An electron and a repulsive charge in a hard sphere with an electric field

In atomic units and without spin, H = ½p² + 1/r + 10z in the continuum ball r < 1, with ψ = 0 at its wall. Enclose E, the lowest level with L_z = 0. Levels are counted within that sector.

Bounds are rounded outwards (lower ones and floors down, upper ones up). Gaps come from the printed numbers.

Split off U = 10z, which is at least −10 in the ball. The rest separates, and local energies bound its first levels:
level | orbital | at least | with U = −10
1 | 1s | 7.27 | −2.73
2 | 2p | 11.92 | 1.92
3 | 3d | 18.23 | 8.23
4 | 2s | 22.79 | 12.79

Try f = (1 − r)Y(0, 0), where Y(ℓ, m) are normalized spherical harmonics with Condon–Shortley signs.
  zY(0, 0) = r[(√3/3)Y(1, 0)], and ⟨r⟩ = 1/2.
With ⟨½p²⟩ = 5 and ⟨1/r⟩ = 5/2, E ≤ 5 + 2.5 ≤ 7.50, and the variance is 23.27. Temple's bound E ≥ ⟨H⟩ − variance/(ρ − ⟨H⟩) needs a floor ρ under level 2 but above ⟨H⟩, and 1.92 is too low.

To raise it, replace U by sU − 10(1 − s), so that every level rises with s. A floor ρ for one level then stays valid at larger s. There, each negative root of (H − ρ)v = μ(H − ρ)²v in a basis gives a floor ρ + 1/μ for one of the levels below (Lehmann). With 105 polynomials, and each s chosen beforehand from their Ritz values:
s | floor used | new floors, from level 1 | seconds, given the matrices
0.4 | 12.79 for level 4 | 0.93, 5.96, 12.23 | 0.006
1 | 12.23 for level 3 | 5.41, 11.93 | 0.005
With ρ = 11.93 as the floor for level 2, the single function f gives about 7.500 − 23.27/4.43, so E ≥ 2.2. Three orthogonal functions, each normalized, do better:
function | row of H | row of H² | coefficient
(1 − r)Y(0, 0) | 7.500, −1.323, 3.086 | 79.52, −59.84, 59.41 | 10
(1 − r)(r − 1/2)Y(0, 0) | −1.323, 24.500, 2.041 | −59.84, 879.11, 75.53 | 1
r(1 − r)Y(1, 0) | 3.086, 2.041, 12.250 | 59.41, 75.53, 203.50 | −3
That mixture has ⟨H⟩ ≈ 660.884/110 ≈ 6.008, ⟨H²⟩ ≈ 5448.03/110 ≈ 49.53 and variance 13.4, so 3.7 ≤ E ≤ 6.1.

Lehmann's lower bound is Temple's for the best mixture. Here it and Ritz's upper bound use polynomials in r, x, y and z that vanish at the wall, and Δ ≈ 6.52 is the distance to level 2.
degree | functions | Lehmann from 11.93 | Ritz | gap/Δ | seconds, given the matrices
1 | 1 | 2.2 | 7.6 | 0.83 | 0.004
2 | 3 | 3.7 | 5.8 | 0.32 | 0.004
3 | 6 | 5.31 | 5.50 | 0.029 | 0.004
4 | 10 | 5.4119 | 5.4219 | 0.0015 | 0.004
5 | 15 | 5.4164 | 5.4180 | 2.5e-4 | 0.004
7 | 28 | 5.4177085 | 5.4177184 | 1.5e-6 | 0.005
9 | 45 | 5.417717989 | 5.417718017 | 4.3e-9 | 0.005
The first floor, 1.92, is below E itself.

The best function has ⟨z⟩ ≈ −0.326 (f has 0), and its largest weights are 0.7350 on Y(0, 0), 0.2470 on Y(1, 0), 0.0174 on Y(2, 0), 5.1e-4 on Y(3, 0) and 7.6e-6 on Y(4, 0) (uncertified).

Scaling the applied field:
factor | steps in s | level 2's floor before | after | lower | upper
0.1 | 1 | 10.92 | 11.92 | 7.2525 | 7.2526
0.3 | 1 | 8.92 | 11.95 | 7.0813 | 7.0814
0.7 | 2 | 4.92 | 11.99 | 6.2975 | 6.2976
1 | 2 | 1.92 | 11.93 | 5.4177 | 5.4178
1.3 | 3 | −1.08 | 11.14 | 4.3614 | 4.3615